A local energy with a node for a linear-plus-quadratic potential in four dimensions

(a) A particle in four dimensions has H = −∇² + V with V = r²/2 − r/2 (ħ²/2m = 1). E₀ < E₁ < … are its levels among radial states. Bound the excited level E₁.
(b) E₀ < E₁ < … are its levels with angular momentum ℓ = 2. The rest is as in (a).
(c) E₀ < E₁ < … are its levels with angular momentum ℓ = 3. The rest is as in (a).

Bounds are rounded outwards (lower ones down, upper ones up). Gaps and percentages come from the rounded numbers as printed.

(a) Here ∇²ψ = ψ″ + 3ψ′/r, with weight r³.

Let ξ = P exp(−∫W dr) have one node. States that vanish at ξ's node form a subspace of codimension one, on which Barta's argument works on each side, so E₁ ≥ inf U with U = Hξ/ξ = V + div W − W² + (2WP′ − ∇²P)/P and div W = W′ + 3W/r. W is chosen to cancel the pole, and primes mean d/dr.

Take P = r − 5/3 and W = 27r/50. Then
  2WP′ − ∇²P = 27r/25 − 3/r = (27/25 + 9/(5r))(r − 5/3)
  V + div W − W² = 521r²/2500 − r/2 + 54/25
  U = 521r²/2500 − r/2 + 81/25 + 9/(5r)
  r(U − 39/10) = 521r³/2500 − r²/2 − 33r/50 + 9/5 = (521/2500)r(r − 5/2)² + (271/500)(r − 3925/2168)² + 8159/346880 ≥ 0
so E₁ ≥ 39/10 = 3.9.

Upper bound. The eigenvalues of H on any two-dimensional subspace, its Ritz values, lie above E₀ and E₁ in turn. Take φ = r^(5/2) e^(−5r/2) and the orthogonal χ = (r − 9/5)φ. Matrix elements are taken as (g, Hh) = ∫(g′h′ + Vgh). Averaging over the normalized φ², ⟨rⁿ⁺¹⟩/⟨rⁿ⟩ = (n + 9)/5, so ⟨1/r²⟩ = 25/56, ⟨1/r⟩ = 5/8, ⟨r⟩ = 9/5, ⟨r²⟩ = 18/5, ⟨r³⟩ = 198/25 and ⟨r⁴⟩ = 2376/125. Then
  (φ, Hφ) = ⟨r²/2 − r/2 + 25/4 − 25/(2r) + 25/(4r²)⟩ = 9/5 − 9/10 + 25/4 − 125/16 + 625/224 = 2383/1120
  (φ, Hχ) = ⟨r³/2 − 7r²/5 + 143r/20 − 105/4 + 125/(4r) − 45/(4r²)⟩ = 99/25 − 126/25 + 1287/100 − 105/4 + 625/32 − 1125/224 = 137/2800
  (χ, Hχ) = ⟨r⁴/2 − 23r³/10 + 967r²/100 − 2081r/50 + 173/2 − 72/r + 81/(4r²)⟩ = 1188/125 − 2277/125 + 8703/250 − 18729/250 + 173/2 − 45 + 2025/224 = 48277/28000
  ‖χ‖² = ⟨r² − 18r/5 + 81/25⟩ = 18/5 − 162/25 + 81/25 = 9/25
The Ritz values solve (E − 2383/1120)(E − 48277/10080) = 18769/2822400, so E₀ ≤ 17431/5040 − √((2683/2016)² + 18769/2822400) < 2.13 and E₁ ≤ 17431/5040 + √((2683/2016)² + 18769/2822400) < 4.80.

So 3.90 ≤ E₁ ≤ 4.80, a gap of 35% of the spacing E₁ − E₀ (2.54). Numerically (uncertified) E₁ ≈ 4.543. On the same scale the lower bound misses it by 25%, and the upper by 10%.

(b) Writing ψ = r²Yf(r), with Y a spherical harmonic, makes f a radial function in 8 dimensions, with ∇²f = f″ + 7f′/r and weight r⁷.

States that vanish at ξ's node form a subspace of codimension one, on which Barta's argument works on each side, so E₁ ≥ inf U with U = Hξ/ξ = V + div W − W² + (2WP′ − ∇²P)/P and div W = W′ + 7W/r.

Take P = r − 12/5 and W = 175r/288. Then
  2WP′ − ∇²P = 175r/144 − 7/r = (175/144 + 35/(12r))(r − 12/5)
  V + div W − W² = 10847r²/82944 − r/2 + 175/36
  U = 10847r²/82944 − r/2 + 875/144 + 35/(12r)
  r(U − 107/16) = 10847r³/82944 − r²/2 − 11r/18 + 35/12 = (10847/82944)r(r − 3)² + (3935/13824)(r − 16/5)² + 931r/27648 + 1/540 ≥ 0
so E₁ ≥ 107/16 > 6.68.

Upper bound. Take φ = r^(7/2) e^(−3r) and the orthogonal χ = (r − 5/2)φ. Averaging over the normalized φ², ⟨rⁿ⁺¹⟩/⟨rⁿ⟩ = (n + 15)/6, so ⟨1/r²⟩ = 18/91, ⟨1/r⟩ = 3/7, ⟨r⟩ = 5/2, ⟨r²⟩ = 20/3, ⟨r³⟩ = 170/9 and ⟨r⁴⟩ = 170/3. Then
  (φ, Hφ) = ⟨r²/2 − r/2 + 9 − 21/r + 49/(4r²)⟩ = 10/3 − 5/4 + 9 − 9 + 63/26 = 703/156
  (φ, Hχ) = ⟨r³/2 − 7r²/4 + 41r/4 − 93/2 + 273/(4r) − 245/(8r²)⟩ = 85/9 − 35/3 + 205/8 − 93/2 + 117/4 − 315/52 = 89/936
  (χ, Hχ) = ⟨r⁴/2 − 3r³ + 117r²/8 − 601r/8 + 393/2 − 210/r + 1225/(16r²)⟩ = 85/3 − 170/3 + 195/2 − 3005/16 + 393/2 − 90 + 1575/104 = 1871/624
  ‖χ‖² = ⟨r² − 5r + 25/4⟩ = 20/3 − 25/2 + 25/4 = 5/12
The Ritz values solve (E − 703/156)(E − 1871/260) = 7921/365040, so E₀ ≤ 1141/195 − √((1049/780)² + 7921/365040) < 4.50 and E₁ ≤ 1141/195 + √((1049/780)² + 7921/365040) < 7.21.

So 6.68 ≤ E₁ ≤ 7.21, a gap of 20% of the spacing E₁ − E₀ (2.61). Numerically (uncertified) E₁ ≈ 7.087. On the same scale the lower bound misses it by 16%, and the upper by 4.7%.

(c) Writing ψ = r³Yf(r), with Y a spherical harmonic, makes f a radial function in 10 dimensions, with ∇²f = f″ + 9f′/r and weight r⁹.

States that vanish at ξ's node form a subspace of codimension one, on which Barta's argument works on each side, so E₁ ≥ inf U with U = Hξ/ξ = V + div W − W² + (2WP′ − ∇²P)/P and div W = W′ + 9W/r.

Take P = r − 11/4 and W = 72r/121. Then
  2WP′ − ∇²P = 144r/121 − 9/r = (144/121 + 36/(11r))(r − 11/4)
  V + div W − W² = 4273r²/29282 − r/2 + 720/121
  U = 4273r²/29282 − r/2 + 864/121 + 36/(11r)
  r(U − 8) = 4273r³/29282 − r²/2 − 104r/121 + 36/11 = (r − 3)²(4273r/29282 + 4/11) + 349r²/29282 + 263r/29282 ≥ 0
so E₁ ≥ 8.

Upper bound. Take φ = r⁶ e^(−4r) and the orthogonal χ = (r − 11/4)φ. Averaging over the normalized φ², ⟨rⁿ⁺¹⟩/⟨rⁿ⟩ = (n + 22)/8, so ⟨1/r²⟩ = 16/105, ⟨1/r⟩ = 8/21, ⟨r⟩ = 11/4, ⟨r²⟩ = 253/32, ⟨r³⟩ = 759/32 and ⟨r⁴⟩ = 18975/256. Then
  (φ, Hφ) = ⟨r²/2 − r/2 + 16 − 48/r + 36/r²⟩ = 253/64 − 11/8 + 16 − 128/7 + 192/35 = 1849/320
  (φ, Hχ) = ⟨r³/2 − 15r²/8 + 139r/8 − 96 + 174/r − 99/r²⟩ = 759/64 − 3795/256 + 1529/32 − 96 + 464/7 − 528/35 = 21/1280
  (χ, Hχ) = ⟨r⁴/2 − 13r³/4 + 721r²/32 − 4729r/32 + 456 − 594/r + 1089/(4r²)⟩ = 18975/512 − 9867/128 + 182413/1024 − 52019/128 + 456 − 1584/7 + 1452/35 = 14919/5120
  ‖χ‖² = ⟨r² − 11r/2 + 121/16⟩ = 253/32 − 121/8 + 121/16 = 11/32
The Ritz values solve (E − 1849/320)(E − 14919/1760) = 441/563200, so E₀ ≤ 50177/7040 − √((9499/7040)² + 441/563200) < 5.78 and E₁ ≤ 50177/7040 + √((9499/7040)² + 441/563200) < 8.48.

So 8.00 ≤ E₁ ≤ 8.48, a gap of 18% of the spacing E₁ − E₀ (2.64). Numerically (uncertified) E₁ ≈ 8.379. On the same scale the lower bound misses it by 14%, and the upper by 3.8%.